Spectral gap of a quantum graph with seven vertices and 15 wires

The wires are AB, AG, BD, BE, CD, CF, DE, DG, EF, EG, FG of length 1; AC, AD, BC, DF of length 2. The Hamiltonian is −d²/dx², with ψ continuous and outgoing slopes that add up to zero at each vertex, so λ₁ = 0. Bound the gap λ₂. How far does it fall when a wire is cut at its midpoint?

Bounds are rounded outwards (lower ones down, upper ones up). Percentages and ratios come from the printed bounds.

The closed walk AGFEGDFCDEBDACBA uses every wire once, so the graph can be cut open into a ring of length 19: λ₂ ≥ 4π²/361 ≥ 0.109.

From above, take ψ linear on each wire, with A = 12, B = 6, C = 4, D = −2, E = −7, F = −11, G = −5.

wire | ℓ | ∫ψ′² | ∫ψ | ∫ψ²
AB | 1 | 36 | 9 | 84
AC | 2 | 32 | 16 | 416/3
AD | 2 | 98 | 10 | 248/3
AG | 1 | 289 | 7/2 | 109/3
BC | 2 | 2 | 10 | 152/3
BD | 1 | 64 | 2 | 28/3
BE | 1 | 169 | −1/2 | 43/3
CD | 1 | 36 | 1 | 4
CF | 1 | 225 | −7/2 | 31
DE | 1 | 25 | −9/2 | 67/3
DF | 2 | 81/2 | −13 | 98
DG | 1 | 9 | −7/2 | 13
EF | 1 | 16 | −9 | 247/3
EG | 1 | 4 | −6 | 109/3
FG | 1 | 36 | −8 | 67
all | 19 | 2163/2 | 7/2 | 770

With its mean removed, λ₂ ≤ (2163/2)/(770 − (7/2)²/19) = 11742/8353 ≤ 1.406.

On all such functions, ∫ψ′² − 1.38∫ψ² has the diagonal (0.24, 1.2, 0.24, 1.32, 2.16, 1.2, 2.16) and the off-diagonals −1.23 for ℓ = 1 and −0.96 for ℓ = 2. Of its pivots 0.240, −5.10, 3.17, 3.61, 1.71, 0.417, 0.578, one is negative, so these functions' gap exceeds 1.38. The rest of a general ψ vanishes at the vertices, adds its energy without a cross term, and costs at least π²/4. By Cauchy–Schwarz, 1/λ₂ ≤ 1/1.38 + 4/π², so λ₂ ≥ 0.8850. Dividing the wires into equal elements, the same two arguments give:

length | nodes | lower | upper | width/upper | time
1 | 11 | 1.05 | 1.18 | 11% | 1 ms
1/2 | 30 | 1.071 | 1.102 | 2.8% | 2 ms
1/4 | 68 | 1.0758 | 1.0833 | 0.69% | 4 ms
1/8 | 144 | 1.0768 | 1.0788 | 0.19% | 10 ms

On a wire of length ℓ, a solution of energy k² is fixed by its end values, which allows an exact count. The number of levels below k² is Σ⌊kℓ/π⌋ plus the number of negative Gaussian pivots of the vertex matrix with diagonal Σ cot kℓ and off-diagonals −1/sin kℓ.

Here every kℓ is below π, so only the pivots count.

k | pivots, A to G | count
1.0378 | 0.075, −16.8, 3.83, 3.27, 1.83, 0.436, 0.0071 | 1
1.0379 | 0.074, −17.0, 3.82, 3.26, 1.82, 0.435, −0.0013 | 2

The count alone gives 1.07702 ≤ λ₂ ≤ 1.07724, and its lower bound is 9.9 times the first one.

A cut only removes a constraint, so it cannot raise λ₂. The same count is repeated for each wire.

cut | trial ψ at its vertices | new λ₂ ≥ | new λ₂ ≤ | change of midpoint
AG | 12, −5 | 0.68654 | 0.68655 | −36%
CF | 4, −11 | 0.66137 | 0.66138 | −39%
AD | 12, −2 | 0.80646 | 0.80647 | −25%
BE | 6, −7 | 0.79746 | 0.79747 | −26%
DF | −2, −11 | 0.92201 | 0.92202 | −14%
AC | 12, 4 | 0.73078 | 0.73079 | −32%
BD | 6, −2 | 0.89814 | 0.89815 | −17%
AB | 12, 6 | 0.77116 | 0.77117 | −28%
CD | 4, −2 | 0.76579 | 0.76580 | −29%
FG | −11, −5 | 0.91405 | 0.91406 | −15%
DE | −2, −7 | 1.0211 | 1.0212 | −5.2%
EF | −7, −11 | 0.96953 | 0.96954 | −10%
DG | −2, −5 | 1.0526 | 1.0527 | −2.3%
BC | 6, 4 | 0.83263 | 0.83264 | −23%
EG | −7, −5 | 1.0588 | 1.0589 | −1.7%

Among these, the largest fall is 39%, for CF.